One electron on the bare nuclei of C₂HF₃O₂ (SMILES O=COC(F)(F)F)

The 8 nuclei of C₂HF₃O₂ are fixed by this idealized Z-matrix, in bohr and degrees:
O1
C2 O1 2.3
O3 C2 2.55 O1 128
C4 O3 2.65 C2 112 O1 0
F5 C4 2.55 O3 111 C2 −60
F6 C4 2.55 O3 111 C2 60
F7 C4 2.55 O3 108 C2 180
H8 C2 2.1 O1 123 O3 180
One nonrelativistic electron in ℝ³ has H = −½Δ − Σ Zᵢ/rᵢ in atomic units. We enclose the deepest levels of this ion, C₂HF₃O₂⁵⁵⁺.

Bounds are rounded outwards (lower ones down, upper ones up). Percentages come from the printed numbers.

Near a nucleus Z, the other 7 attract by Φ + U₁ + U₂ + …, where the multipole Uₗ has the angular mean square (Mₗrˡ)²/(2l+1), so M₁ is the field. Its 1s level should be near e = −Z²/2 − Φ. Distances are shown rounded, but all sums use them unrounded.
O1: Φ = 6/2.3 + 8/4.36 + 6/5.000 + 2×9/5.06 + 9/7.52 + 1/3.87 ≈ 10.655, so e ≈ −42.655. The fields, 1.1 from C2, 0.42 from O3, 0.35 from F5, 0.35 from F6 and 3 more, combine to M₁ = 2.23; M₂ = 0.546 and M₃ = 0.214.
O3: Φ = 8/4.36 + 6/2.55 + 6/2.65 + 2×9/4.29 + 9/4.21 + 1/3.79 ≈ 13.054, so e ≈ −45.054. The fields, 0.92 from C2, 0.85 from C4, 0.51 from F7, 0.49 from F5 and 3 more, combine to M₁ = 2.14; M₂ = 0.563 and M₃ = 0.237.
F5 and F6: Φ = 8/5.06 + 6/5.10 + 8/4.29 + 6/2.55 + 9/4.12 + 9/4.16 + 1/7.01 ≈ 11.462, so e ≈ −51.962. The fields at F5, 0.92 from C4, 0.53 from F6, 0.52 from F7, 0.44 from O3 and 3 more, combine to M₁ = 2.39; M₂ = 0.516 and M₃ = 0.145.
F7: Φ = 8/7.52 + 6/6.50 + 8/4.21 + 6/2.55 + 2×9/4.16 + 1/8.001 ≈ 10.690, so e ≈ −51.190. The fields, 0.92 from C4, 0.52 from F5, 0.52 from F6, 0.45 from O3 and 3 more, combine to M₁ = 2.41; M₂ = 0.572 and M₃ = 0.157.

Cutting space into disjoint balls and their exterior, with Neumann conditions, lowers every level. For a nucleus alone in a ball of radius d, the slopes of hydrogen's regular s and p solutions at Zd give floors, in units of Z²: F (d = 1) has its first two levels above −0.501×81 and −0.149×81; O (d = 0.7) has its first two levels above −0.503×64 and −0.181×64; C (d = 0.7) has no level under −0.522×36; H (d = 0.6) has no level under −2.557. In C4's ball the others attract by at most Σ Z/(distance − 0.7) ≈ 8/4.30 + 6/3.61 + 8/1.95 + 3×9/1.85 + 1/5.43, which rounds up to 22.5. The exterior's potential is harmonic, so it is lowest on some ball's surface. For each ball, here are that attraction, the floors under its first two levels, and the floor under the potential on its surface.
ball | others | first | second | surface
O1 | 13.1 | −45.3 | −24.7 | −24.6
C2 | 17.4 | −36.2 | – | −26.0
O3 | 16.5 | −48.7 | −28.1 | −28.0
C4 | 22.5 | −41.3 | – | −31.1
F5, F6 | 15.7 | −56.3 | −27.8 | −24.7
F7 | 14.6 | −55.2 | −26.7 | −23.6
H8 | 14.1 | −16.7 | – | −15.8
So at most 5 levels lie under ρ = −41.3, set by C4's first level, and the ground energy is at least −56.3, against −1568 for the united atom. The balls tried give no ρ a full hartree above the 1s levels of C, so those aren't enclosed.

With that count, Temple's lower bound lies about σ²/(−41.3 − e) under the energy of a trial function with variance σ². A plain 1s has σ² ≈ M₁²/Z² + 9M₂²/2Z⁴ + 45M₃²/Z⁶. The factor 1 + Σ Uₗ(1/(lZ²) + r/((l+1)Z)), over l ≤ L, cancels those multipoles and gains about 9M₁²/4Z⁴ + 15M₂²/2Z⁶ + 525M₃²/8Z⁸.
O1: σ² ≈ 2.23²/64 + 0.546²/910 + 0.214²/5825 ≈ 0.078, and with every remainder bounded it is at most 0.079, costing 0.079/1.36 = 0.058. Polarizing gains 0.0027 + 8.5×10⁻⁶ + 1.8×10⁻⁷, and leaves σ² ≤ 0.00055, 7.0×10⁻⁵, 5.8×10⁻⁵ for L = 1, 2, 3.
O3: σ² ≈ 2.14²/64 + 0.563²/910 + 0.237²/5825 ≈ 0.072, and with every remainder bounded it is at most 0.072, costing 0.072/3.75 = 0.019. Polarizing gains 0.0025 + 9.1×10⁻⁶ + 2.2×10⁻⁷, and leaves σ² ≤ 0.00044, 6.0×10⁻⁵, 4.7×10⁻⁵ for L = 1, 2, 3.
F5 and F6: σ² ≈ 2.39²/81 + 0.516²/1458 + 0.145²/11810 ≈ 0.071, and with every remainder bounded it is at most 0.072, costing 0.072/10.7 = 0.0067. Polarizing gains 0.0020 + 3.8×10⁻⁶ + 3.2×10⁻⁸, and leaves σ² ≤ 0.00031, 3.2×10⁻⁵, 2.9×10⁻⁵ for L = 1, 2, 3.
F7: σ² ≈ 2.41²/81 + 0.572²/1458 + 0.157²/11810 ≈ 0.072, and with every remainder bounded it is at most 0.073, costing 0.073/9.89 = 0.0074. Polarizing gains 0.0020 + 4.6×10⁻⁶ + 3.8×10⁻⁸, and leaves σ² ≤ 0.00037, 3.4×10⁻⁵, 3.0×10⁻⁵ for L = 1, 2, 3.

Lehmann's method treats the 5 functions together: if (H−λ)(H−ρ) is negative on the span of m of them, m levels lie between λ and ρ. Terms between sites are bounded by Cauchy–Schwarz. This and Ritz's upper bounds take 0.6 s of interval arithmetic. The table has each level's enclosure without polarization, its widths before rounding as L grows, and the best enclosure.
level | near | L=0 | widths at L=1, 2, 3 | best | width/Φ
1 | F5/F6 | [−51.9690, −51.9622] | 3×10⁻⁵, 3×10⁻⁶, 2×10⁻⁶ | [−51.964208, −51.964205] | 3×10⁻⁵%
2 | F5/F6 | [−51.9690, −51.9622] | 3×10⁻⁵, 3×10⁻⁶, 2×10⁻⁶ | [−51.964208, −51.964204] | 3×10⁻⁵%
3 | F7 | [−51.1970, −51.1896] | 4×10⁻⁵, 3×10⁻⁶, 3×10⁻⁶ | [−51.191667, −51.191663] | 4×10⁻⁵%
4 | O3 | [−45.074, −45.054] | 0.0001, 1×10⁻⁵, 1×10⁻⁵ | [−45.05683, −45.05681] | 0.0002%
5 | O1 | [−42.713, −42.654] | 0.0004, 5×10⁻⁵, 4×10⁻⁵ | [−42.65773, −42.65769] | 0.0004%

F5 and F6, 4.12 apart, have an element of H − e of at most 2×10⁻⁹ between their functions. Levels 1 and 2 aren't resolved, and differ by at most 4.0×10⁻⁶. The F levels spread over at least 0.772, from F5/F6 up to F7. The O levels spread over at least 2.39, from O3 up to O1. To more digits O1's e is in [−42.6549416, −42.6549415], so level 5 lies between 0.00274 and 0.00279 below it. The balls' −56.3 was 8.3% too low.